Spin conditions in density-matrix bounds: the fulminate ion (CNO⁻) with N–O at 1.8 Å, (8e, 7o)

The model geometry is linear, with these bond lengths in Å: C–N 1.19; N–O 1.24. From there N–O is set to 1.8 Å, the pieces moving rigidly. H is the Coulomb Hamiltonian of 8 electrons in the 7 natural orbitals of a CASSCF/cc-pVDZ solution, averaged equally over ³A₁ and ¹A₁, with 7 inner orbitals (5 a₁, 1 b₁, 1 b₂) kept full. This finite model is defined by its integrals in double precision, and its lower bounds say nothing about the continuum.

Orbitals (C2v labels; main atomic weights):
1 (a₁): nonbonding σ; C 2s 36%, C 2p 30%, N 2s 21%
2 (b₁), 3 (b₂): π(C–N); N 2p 59%, C 2p 41%
4 (a₁): σ(C–N, N–O); N 2p 32%, O 2p 29%, C 2p 18%
5 (a₁): σ*(N–O); O 2p 67%, N 2p 14%
6 (b₁), 7 (b₂): π*(C–N); C 2p 58%, N 2p 40%

The determinant Φ with occupations |2221100⟩ and unpaired spins up lies at −166.8335 hartree. E is H's lowest triplet eigenvalue, in millihartree (mEh) from there, and −E will be called the correlation energy. How much does each way of imposing the spin tighten the lower bound, and can the bounds order the triplet and the singlet of this H?

Energy bounds are rounded outwards (lower ones down, upper ones up), unless marked ≈. The gaps and percentages that follow come from the printed numbers.

⟨H⟩ is linear in the one- and two-electron density matrices (the moments), so its minimum under conditions that every state obeys is a lower bound, here certified in interval arithmetic. The minimizing moments are called the optimum. With annihilators a, occupations n = a†a and their total N, ⟨B†B⟩ ≥ 0 for any linear combination B of monomials aa (D), a†a† (Q) or a†a (G). For aaa (T1) or a†aa (T2), the three-electron terms cancel in ⟨B†B + BB†⟩ ≥ 0. T2′ is ⟨B†B + CC†⟩ ≥ 0, where C is of type a†aa and B adds single annihilators to it.

Full CI (140 ³A₁ functions) gives a state Ψ with the leading weights |2221100⟩ 0.877, |2111111⟩ 0.017, |1122110⟩ 0.015, |1212101⟩ 0.015, |2021120⟩ 0.014, |2201102⟩ 0.014 and occupations 1.936, 1.916, 1.916, 1.047, 1.000, 0.092, 0.092. Ψ proves E ≤ −130.786 and is numerically exact, so a lower bound's gap to that is its own slack. The lowest singlet (¹A₁, led by |2222000⟩ 0.876, |2220200⟩ 0.036) is at most −304.226, the lowest quintet (⁵A₁, led by |2121110⟩ 0.463, |2211101⟩ 0.463) is at most 129.4 and the lowest septet (⁷A₁, led by |2111111⟩ 0.991, |1112111⟩ 0.0071) is at most 405.7.

With only ⟨X(N − 8)⟩ = 0, for X = 1 or a†a, every spin is admitted, so the singlet caps the bound at −304.226. ⟨X(S_z − 1)⟩ = 0 admits every S ≥ 1. ⟨S²⟩ = 2 on spin-averaged moments admits mixtures, such as 5/6 singlet and 1/6 septet (5/6×0 + 1/6×12 = 2). Those trial states give 5/6×(−304.226) + 1/6×405.7 ≈ −185.9, which is below E and caps that bound. One can also fix ⟨S²⟩ together with any S_z of the triplet. In the top component, S_z = 1, which is Ψ's and has 5 ↑ and 3 ↓ electrons, ⟨S₋S₊⟩ = 2 − 1×2 = 0, so ⟨XS₊⟩ = 0 as well.

Lower bounds on E, with gaps over the correlation energy:
imposed | moments | DQG | DQG+T1 | DQG+T1+T2′ | seconds | ⟨S²⟩ at DQG
no spin | 209 | −321.6 (146%) | −311.0 (138%) | −305.6 (134%) | 0.08/0.1/0.7 | 0.04
S², averaged | 209 | −236.9 (81%) | −207.7 (59%) | −198.9 (52%) | 0.07/0.1/0.7 | 2.00
S_z = 1 alone | 503 | −145.36 (11%) | −137.15 (4.9%) | −132.401 (1.2%) | 0.2/0.5/3.3 | 2.01
S², S_z = 0 | 503 | −236.7 (81%) | −207.6 (59%) | −198.8 (52%) | 0.2/0.5/3.1 | 2.00
S², S_z = 1, S₊ | 503 | −145.24 (11%) | −137.06 (4.8%) | −132.335 (1.2%) | 0.3/0.6/3.2 | 2.00

The top component closes 86% of the averaged DQG gap. In a true triplet, the projection theorem gives that component's n↑, n↓ = n/2 ± 1/2 ⟨s·S⟩ for an orbital with occupation n and spin s. At the DQG optima (uncertified):
orbital | n↑, n↓ in Ψ | top component | averaged n | averaged ⟨s·S⟩ | implied n↑, n↓
1 | 0.986, 0.949 | 0.980, 0.942 | 1.824 | 0.238 | 1.031, 0.793
2 | 0.960, 0.956 | 0.955, 0.930 | 1.816 | 0.222 | 1.019, 0.797
3 | 0.960, 0.956 | 0.955, 0.930 | 1.816 | 0.222 | 1.019, 0.797
4 | 0.999, 0.049 | 0.996, 0.090 | 1.765 | 0.352 | 1.059, 0.707
5 | 0.984, 0.016 | 0.964, 0.024 | 0.300 | 0.366 | 0.333, −0.033
6 | 0.055, 0.037 | 0.075, 0.042 | 0.240 | 0.300 | 0.270, −0.030
7 | 0.055, 0.037 | 0.075, 0.042 | 0.240 | 0.300 | 0.270, −0.030
No triplet has n₁↑ = 1.031, n₂↑ = 1.019, n₃↑ = 1.019, n₄↑ = 1.059, n₅↓ = −0.033, n₆↓ = −0.030 or n₇↓ = −0.030.

Even in the top component, the DQG optimum violates T1, for example on orbitals 1 [nonbonding σ], 5 [σ*(N–O)] and 6, 7 [π*(C–N)]. Take B₁ = a₇↑a₆↑a₅↓ and B₂ = a₇↑a₆↑a₁↓ (braces are anticommutators).
rounded mean of | Ψ | DQG
{B₁†, B₁} = n₅↓n₆↑n₇↑ + (1−n₅↓)(1−n₆↑)(1−n₇↑) = 1 − n₅↓ − n₆↑ − n₇↑ + n₅↓n₆↑ + n₅↓n₇↑ + n₆↑n₇↑ | 0.890 | 0.860
{B₂†, B₂} = n₁↓n₆↑n₇↑ + (1−n₁↓)(1−n₆↑)(1−n₇↑) | 0.016 | −0.002
{B₁†, B₂} = [n₆↑n₇↑ − (1−n₆↑)(1−n₇↑)]a†₅↓a₁↓ = −(1 − n₆↑ − n₇↑)a†₅↓a₁↓ | −0.066 | −0.066
The last column's −0.002 for B₂ is already impossible, and the cross term makes it worse. For B = B₁ + 8B₂, ⟨B†B + BB†⟩ = 0.860 − 64×0.002 − 16×0.066 = −0.324, against 0.858 in Ψ. Alone, this 2×2 block gives E ≥ −145.12, closing 0.8% of the gap.

There too, the DQG optimum violates T2, for example on orbitals 2, 3 [π(C–N)] and 6, 7 [π*(C–N)]. Take B₁ = a†₂↑a₃↓a₃↑ and B₂ = a†₆↑a₇↓a₃↑.
rounded mean of | Ψ | DQG
{B₁†, B₁} = (1−n₂↑)n₃↑n₃↓ + n₂↑(1−n₃↑)(1−n₃↓) = n₂↑ − n₂↑n₃↑ − n₂↑n₃↓ + n₃↑n₃↓ | 0.043 | 0.054
{B₂†, B₂} = n₃↑(1−n₆↑)n₇↓ + (1−n₃↑)n₆↑(1−n₇↓) | 0.015 | −0.001
{B₁†, B₂} = [n₃↑ + (1−n₃↑)]a†₃↓a†₆↑a₇↓a₂↑ = a†₃↓a†₆↑a₇↓a₂↑ | 0.018 | 0.021
The last column's −0.001 for B₂ is already impossible, and the cross term makes it worse. For B = B₁ − 2B₂, ⟨B†B + BB†⟩ = 0.054 − 4×0.001 − 4×0.021 = −0.034, against 0.031 in Ψ. Alone, this 2×2 block gives E ≥ −145.07, closing 1.2% of the gap.

With averaged moments, the DQG optimum violates T1, for example on orbitals 2 [π(C–N)], 4 [σ(C–N, N–O)] and 6 [π*(C–N)]. Take B₁ = a₆↓a₄↑a₂↑ and B₂ = a₆↑a₄↓a₂↑.
rounded mean of | averaged Ψ | DQG
{B₁†, B₁} = n₂↑n₄↑n₆↓ + (1−n₂↑)(1−n₄↑)(1−n₆↓) = 1 − n₂↑ − n₄↑ − n₆↓ + n₂↑n₄↑ + n₂↑n₆↓ + n₄↑n₆↓ | 0.022 | 0.026
{B₂†, B₂} = n₂↑n₄↓n₆↑ + (1−n₂↑)(1−n₄↓)(1−n₆↑) | 0.008 | 0.005
{B₁†, B₂} = [n₂↑ + (1−n₂↑)]a†₄↑a†₆↓a₆↑a₄↓ = a†₄↑a†₆↓a₆↑a₄↓ | −0.001 | 0.037
In the last column the cross term's size exceeds the Cauchy–Schwarz limit √(0.026×0.005) = 0.011. For B = B₁ − B₂, ⟨B†B + BB†⟩ = 0.026 + 0.005 − 2×0.037 = −0.043, against 0.032 in the averaged Ψ.

The singlet is bounded with averaged moments and ⟨S²⟩ = 0. With the top component's bounds and the two trial energies, that encloses its height above the triplet.
conditions | singlet ≥ | at least | at most
DQG | −320.70 | −320.70 − (−130.786) = −189.914 | −304.226 − (−145.24) = −158.986
DQG+T1 | −310.48 | −310.48 − (−130.786) = −179.694 | −304.226 − (−137.06) = −167.166
DQG+T1+T2′ | −305.542 | −305.542 − (−130.786) = −174.756 | −304.226 − (−132.335) = −171.891
DQG proves that the singlet is the lower of the two in these orbitals, and the last rung pins the splitting to a width of 2.865, or 1.7% of the trial energies' difference.